CH₃⁸⁺ as a chain of two pairs: a lower bound from the local energy of a combination of Slater functions

An electron moves around these fixed nuclei, with positions (x, y, z) in bohr:
  1: charge 6 at (0, 0, −0.009)
  2: charge 1 at (0, 0, 0.271)
  3: charge 1 at (0, 0, 0.691)
  4: charge 1 at (0, 0, 0.971)
E is the ground-state energy. In atomic units, without the constant repulsion between the nuclei, H = −∇²/2 + V, where V is the sum over the nuclei of −(charge)/(distance from the nucleus). Write Δ for ∇².
A variational calculation with many Gaussians gives E ≈ −23.875 (computed). The task is to prove a lower bound without a basis set.

Terms that are alike share a coefficient, and are written as sums:
  Σ is over all the nuclei
  Σ_A is over nucleus 1
  Σ_B is over nucleus 2
  Σ_C is over nucleus 3
  Σ_K is over the pair (1, 2), 0.28 apart
  Σ_L is over the pair (3, 4), 0.28 apart
  Σ_M is over the pair (2, 3), 0.42 apart
Inside a sum, a is the electron's distance from the first nucleus and b from the second. So |∇a| = 1 and Δa = 2/a, and c = ∇a·∇b is the cosine of the angle between the directions to the two nuclei. Also r² = x² + y² + z².

For a positive function P, which may have cusps but no kink across a surface, the local energy of φ = P is
  W = Hφ/φ = V − ΔP/(2P).
For any state ψ, integration by parts gives ⟨ψ|H − W|ψ⟩ = ∫|∇ψ − ψ∇φ/φ|²/2 ≥ 0, so E ≥ inf W (Barta's inequality). If P is a linear combination of fixed functions, W ≥ a given bound is one linear constraint on the coefficients for each point, so the best bound comes from linear programs, and needs no integrals. Only a few constraints are active. Adding a multiple of f to P changes W at the rate ((V − W)f − Δf/2)/P. The sum of these rates, weighted by the active constraints' Lagrange multipliers, is the rate at which the best bound starts to change, so it gives the coefficient's sign. The exception is an f that outgrows P far away, as a negative coefficient would then make P negative. Limits are for ε → 0⁺. Where W diverges, the constraint is that its leading coefficient is not negative, and the rates are those of that coefficient. The rates use the printed coefficients. Multipliers and optimized values are only computed. The multipliers add up to 1, apart from those where W diverges, and negligible ones are left out. “Proved” means that P > 0 and W ≥ the bound were verified for all configurations by interval arithmetic on boxes, with 1/r as a coordinate far away, and with each pole bounded through its coefficient. Proved bounds are rounded down, and the gaps and their percentages come from the bounds and E as printed.

Far away, W tends to −k²/2 if P falls off as exp(−kr), so the bound can only approach E if k ≤ √(−2E) ≈ 6.91. Start with equal orbitals on all the nuclei, P = Σ(exp(−6.1a)). At a nucleus, W has a pole with coefficient 6.1/P minus the charge. For one nucleus of each kind:
  nucleus 1: P ≈ 1.198, coefficient −0.908
  nucleus 2: P ≈ 1.272, coefficient 3.796
  nucleus 3: P ≈ 1.272, coefficient 3.796
  nucleus 4: P ≈ 1.198, coefficient 4.092
A negative pole leaves W unbounded below, so this gives no bound.

Each new term comes from a scan of simple ones, with exponents and constants sized from the variational calculation. Every candidate in turn is added, with all the coefficients roughly optimized, and is set aside if that fails or makes them very large. One of the rest is picked by how close its bound comes to the computed E, with a penalty for a long formula. The other candidates shown are sampled afterwards, favouring those that gain, but leaving out any that beat it or nearly tie. Pairs of the candidates shown are tried too, though some may be skipped. A pair is kept only if it looks clearly better than those tried that include the term picked and have no tiny coefficient. The search also tries dropping a term that it added earlier. These tries are reported only when they are adopted.

Round 1. About 130 candidates are tried for a term βf, including these:
  f = Σ_K((a − b) exp(−6.1a)), Δf = Σ_K((2/a − 12.2(a − b)/a − 2/b + 12.2(c − 1) + 37.21(a − b)) exp(−6.1a)).
  f = Σ_A(exp(−6.1a)/(0.5 + a)), Δf = Σ_A((−12.2/(a(0.5 + a)) + 37.21/(0.5 + a) − 2/(a(0.5 + a)²) + 12.2/(0.5 + a)² + 2/(0.5 + a)³) exp(−6.1a)).
  f = exp(−6.1√(0.05 + r²)), Δf = (37.21r²/(0.05 + r²) + 6.1r²/((0.05 + r²)√(0.05 + r²)) − 18.3/√(0.05 + r²)) exp(−6.1√(0.05 + r²)).
  f = Σ_B(a exp(−6.1a)), Δf = Σ_B((2/a − 24.4 + 37.21a) exp(−6.1a)). It outgrows P far away, so β ≥ 0.
  f = Σ_K(exp(−6.1a)/(0.5 + b)), Δf = Σ_K((−12.2/(a(0.5 + b)) + 37.21/(0.5 + b) − 2/(b(0.5 + b)²) + 12.2c/(0.5 + b)² + 2/(0.5 + b)³) exp(−6.1a)).
  f = Σ_L(exp(−6.1a)/(0.2 + b)), Δf = Σ_L((−12.2/(a(0.2 + b)) + 37.21/(0.2 + b) − 2/(b(0.2 + b)²) + 12.2c/(0.2 + b)² + 2/(0.2 + b)³) exp(−6.1a)).
  f = r² exp(−6.1√(0.05 + r²)), Δf = (6 + 37.21r⁴/(0.05 + r²) + 6.1r⁴/((0.05 + r²)√(0.05 + r²)) − 42.7r²/√(0.05 + r²)) exp(−6.1√(0.05 + r²)). It outgrows P far away, so β ≥ 0.
With all the coefficients optimized again:
  f | best β | bound
  Σ_K((a − b) exp(−6.1a)) | −1.3 | −44
  Σ_A(exp(−6.1a)/(0.5 + a)) | 2.5 | −29
  exp(−6.1√(0.05 + r²)) | −1.2 | −39
  Σ_B(a exp(−6.1a)) | no bound
  Σ_K(exp(−6.1a)/(0.5 + b)) | 16 | −28
  Σ_L(exp(−6.1a)/(0.2 + b)) | no bound
  r² exp(−6.1√(0.05 + r²)) | no bound
Keep Σ_K(exp(−6.1a)/(0.5 + b)), so that P = Σ(exp(−6.1a)) + β Σ_K(exp(−6.1a)/(0.5 + b)).
With β = 16, E ≥ −27.9 is proved, which leaves a gap of 4.0 to the computed E.
At the optimum, the active constraints are:
  (1) (0, 0, −0.08), 0.071 from nucleus 1: multiplier 0.87
  (2) (0.19, 0, 0.43), 0.25 from nucleus 2: multiplier 0.13

Round 2. About 130 candidates are tried for a term γf, including these:
  f = Σ_M(a exp(−6.1b)), Δf = Σ_M((2/a − 12.2a/b + 37.21a − 12.2c) exp(−6.1b)). It outgrows P far away, so γ ≥ 0.
  f = Σ_L(exp(−5a − 5b)), Δf = Σ_L((−10/a − 10/b + 50 + 50c) exp(−5a − 5b)).
  f = Σ_K(exp(−3.05a − 6.1b)), Δf = Σ_K((−6.1/a − 12.2/b + 9.3025(5 + 4c)) exp(−3.05a − 6.1b)).
  f = Σ_B(exp(−6.1a)/(0.5 + a)), Δf = Σ_B((−12.2/(a(0.5 + a)) + 37.21/(0.5 + a) − 2/(a(0.5 + a)²) + 12.2/(0.5 + a)² + 2/(0.5 + a)³) exp(−6.1a)).
  f = Σ_A(exp(−6.1a)), Δf = Σ_A((37.21 − 12.2/a) exp(−6.1a)).
With all the coefficients optimized again:
  f | rates at (1), (2) | weighted sum | best γ | bound
  Σ_M(a exp(−6.1b)) | −0.016, −0.24 | −0.045 | no gain (meaning under about 1% of what is left to gain)
  Σ_L(exp(−5a − 5b)) | −0.00086, −0.13 | −0.018 | no gain
  Σ_K(exp(−3.05a − 6.1b)) | −0.32, −0.080 | −0.29 | −2.3 | −26.0
  Σ_B(exp(−6.1a)/(0.5 + a)) | −0.73, 1.4 | −0.45 | −0.47 | −27.6
  Σ_A(exp(−6.1a)) | 0.28, 0.018 | 0.25 | 8.1 | −25.2
Keep Σ_A(exp(−6.1a)), so that P = Σ(exp(−6.1a)) + β Σ_K(exp(−6.1a)/(0.5 + b)) + γ Σ_A(exp(−6.1a)).
With γ = 8 and β = 2.5, E ≥ −25.21 is proved, which leaves a gap of 1.3.
At the optimum, the active constraints are:
  (1) (0.21, 0, 0.2), 0.22 from nucleus 2: multiplier 0.94
  (2) (0, 0, −0.021), 0.012 from nucleus 1: multiplier 0.06

Round 3. About 130 candidates are tried for a term δf, including these:
  f = z exp(−10√(0.1 + r²)), Δf = (100r²z/(0.1 + r²) + 10r²z/((0.1 + r²)√(0.1 + r²)) − 50z/√(0.1 + r²)) exp(−10√(0.1 + r²)).
  f = Σ_B(a exp(−20a)), Δf = Σ_B((2/a − 80 + 400a) exp(−20a)).
  f = Σ_M(ab exp(−5a − 5b)), Δf = Σ_M((2a/b + 2b/a − 10a(2 + c) − 10b(2 + c) + 2c + 50ab(1 + c)) exp(−5a − 5b)).
  f = Σ_B(a exp(−10a)), Δf = Σ_B((2/a − 40 + 100a) exp(−10a)).
With all the coefficients optimized again:
  f | rates at (1), (2) | weighted sum | best δ | bound
  z exp(−10√(0.1 + r²)) | 0.032, 0.031 | 0.032 | 28 | −24.51
  Σ_B(a exp(−20a)) | −0.048, −0.041 | −0.048 | −6.8 | −24.90
  Σ_M(ab exp(−5a − 5b)) | 0.013, −0.057 | 0.0088 | 53 | −24.93
  Σ_B(a exp(−10a)) | 0.18, −0.65 | 0.13 | 3.8 | −24.90
Keep z exp(−10√(0.1 + r²)), so that P = Σ(exp(−6.1a)) + β Σ_K(exp(−6.1a)/(0.5 + b)) + γ Σ_A(exp(−6.1a)) + δz exp(−10√(0.1 + r²)).
With δ = 30, γ = 10 and β = 1.77, E ≥ −24.53 is proved, which leaves a gap of 0.66.
At the optimum, the active constraints are:
  (1) (0.13, 0, 0.11), 0.18 from nucleus 1: multiplier 0.43
  (2) (0, 0, −0.18), 0.17 from nucleus 1: multiplier 0.32
  (3) (0.24, 0, 0.37), 0.26 from nucleus 2: multiplier 0.25

Round 4. So far k = 6.1. Try other values in P = Σ(exp(−ka)) + β Σ_K(exp(−ka)/(0.5 + b)) + γ Σ_A(exp(−ka)) + δz exp(−10√(0.1 + r²)), optimizing the coefficients for each:
  k = 4.9: no bound
  k = 5.5: no bound
  k = 6: −28.09
  k = 6.1: −24.51
  k = 6.4: −25.09
  k = 6.9: −26.66
So k stays at 6.1.

Round 5. About 120 candidates are tried for a term ηf, including these:
  f = Σ_K((a + b) exp(−3.05a − 3.05b)), Δf = Σ_K((2/a − 6.1(a + b)/a + 2/b − 6.1(a + b)/b − 12.2(1 + c) + 18.605(1 + c)(a + b)) exp(−3.05a − 3.05b)). It outgrows P far away, so η ≥ 0.
  f = Σ_M((a + b) exp(−3.05a − 3.05b)), Δf = Σ_M((2/a − 6.1(a + b)/a + 2/b − 6.1(a + b)/b − 12.2(1 + c) + 18.605(1 + c)(a + b)) exp(−3.05a − 3.05b)). It outgrows P far away, so η ≥ 0.
  f = Σ_C(a exp(−6.1a)), Δf = Σ_C((2/a − 24.4 + 37.21a) exp(−6.1a)). It outgrows P far away, so η ≥ 0.
  f = Σ_L(a exp(−6.1b)), Δf = Σ_L((2/a − 12.2a/b + 37.21a − 12.2c) exp(−6.1b)). It outgrows P far away, so η ≥ 0.
  f = Σ_K(ab exp(−3.05a − 3.05b)), Δf = Σ_K((2a/b + 2b/a − 6.1a(2 + c) − 6.1b(2 + c) + 2c + 18.605ab(1 + c)) exp(−3.05a − 3.05b)). It outgrows P far away, so η ≥ 0.
  f = Σ_B(a exp(−20a)).
With all the coefficients optimized again:
  f | rates at (1), (2), (3) | weighted sum | best η | bound
  Σ_K((a + b) exp(−3.05a − 3.05b)) | −0.15, −0.045, 0.80 | 0.12 | 0.61 | −24.47
  Σ_M((a + b) exp(−3.05a − 3.05b)) | −0.12, −0.087, 0.93 | 0.15 | 0.24 | −24.49
  Σ_C(a exp(−6.1a)) | −0.057, −0.020, 0.25 | 0.032 | no gain
  Σ_L(a exp(−6.1b)) | −0.013, −0.0039, 0.016 | −0.0028 | no gain
  Σ_K(ab exp(−3.05a − 3.05b)) | −0.040, −0.030, 0.13 | 0.0057 | no gain
  Σ_B(a exp(−20a)) | −0.031, −0.0016, −0.068 | −0.031 | −5.4 | −24.40
Keep Σ_B(a exp(−20a)), so that P = Σ(exp(−6.1a)) + β Σ_K(exp(−6.1a)/(0.5 + b)) + γ Σ_A(exp(−6.1a)) + δz exp(−10√(0.1 + r²)) + η Σ_B(a exp(−20a)).
With η = −5.4, δ = 22, γ = 9.3 and β = 2.1, E ≥ −24.41 is proved, which leaves a gap of 0.54.
At the optimum, the active constraints are:
  (1) (0, 0, −0.15), 0.14 from nucleus 1: multiplier 0.4
  (2) (0.15, 0, 0.17), 0.18 from nucleus 2: multiplier 0.32
  (3) (0.11, 0, −0.04), 0.11 from nucleus 1: multiplier 0.17
  (4) (0.12, 0, 0.22), 0.13 from nucleus 2: multiplier 0.11

Round 6. About 120 candidates are tried for a term ζf, including these:
  f = Σ_M(exp(−3.05a − 3.05b)), Δf = Σ_M((−6.1/a − 6.1/b + 18.605(1 + c)) exp(−3.05a − 3.05b)).
  f = Σ_L(exp(−4.88a − 1.22b)), Δf = Σ_L((−9.76/a − 2.44/b + 1.4884(17 + 8c)) exp(−4.88a − 1.22b)).
  f = Σ_K(exp(−4.88a − 1.22b)), Δf = Σ_K((−9.76/a − 2.44/b + 1.4884(17 + 8c)) exp(−4.88a − 1.22b)).
  f = Σ_L(exp(−5a − 5b)).
  f = Σ_A(a³ exp(−6.1a)), Δf = Σ_A((12a − 48.8a² + 37.21a³) exp(−6.1a)). It outgrows P far away, so ζ ≥ 0.
  f = Σ_L(exp(−1.22a − 4.88b)), Δf = Σ_L((−2.44/a − 9.76/b + 1.4884(17 + 8c)) exp(−1.22a − 4.88b)).
  f = Σ_B(a exp(−10a)).
With all the coefficients optimized again:
  f | rates at (1), (2), (3), (4) | weighted sum | best ζ | bound
  Σ_M(exp(−3.05a − 3.05b)) | −0.12, −0.12, −0.23, 0.22 | −0.10 | −0.13 | −24.38
  Σ_L(exp(−4.88a − 1.22b)) | −0.027, −0.13, −0.053, −0.18 | −0.081 | −0.84 | −24.33
  Σ_K(exp(−4.88a − 1.22b)) | −0.21, 0.31, −0.19, 0.38 | 0.025 | no gain
  Σ_L(exp(−5a − 5b)) | −0.00064, −0.014, −0.0017, −0.025 | −0.0078 | −1.2 | −24.39
  Σ_A(a³ exp(−6.1a)) | −0.038, −0.029, −0.034, −0.025 | −0.033 | no gain
  Σ_L(exp(−1.22a − 4.88b)) | −0.010, −0.054, −0.020, −0.078 | −0.033 | −1.1 | −24.36
  Σ_B(a exp(−10a)) | −0.036, 0.16, −0.060, 0.37 | 0.067 | 2.9 | −24.31
Keep Σ_B(a exp(−10a)), so that P = Σ(exp(−6.1a)) + β Σ_K(exp(−6.1a)/(0.5 + b)) + γ Σ_A(exp(−6.1a)) + δz exp(−10√(0.1 + r²)) + η Σ_B(a exp(−20a)) + ζ Σ_B(a exp(−10a)).
With ζ = 3, η = −5, δ = 30, γ = 13.4 and β = 2.62, E ≥ −24.33 is proved, which leaves a gap of 0.46.

So far, P = Σ(exp(−6.1a)) + 2.62 Σ_K(exp(−6.1a)/(0.5 + b)) + 13.4 Σ_A(exp(−6.1a)) + 30z exp(−10√(0.1 + r²)) − 5 Σ_B(a exp(−20a)) + 3 Σ_B(a exp(−10a))
gives E ≥ −24.33. The gap is 1.9% of the binding energy, −E.

The search went further. Those steps are left out, as each gained little or was not proved, but they did lead to a better bound. The best one proved is E ≥ −24.29, which leaves a gap of 0.42, and comes from
  P = Σ(exp(−6.1a)) + 2.6 Σ_K(exp(−6.1a)/(0.5 + b)) + 12.9 Σ_A(exp(−6.1a)) + 29z exp(−10√(0.1 + r²)) − 5 Σ_B(a exp(−20a)) + 2 Σ_B(a exp(−10a)) − 0.55 Σ_L(exp(−6.1a)/(0.5 + b)).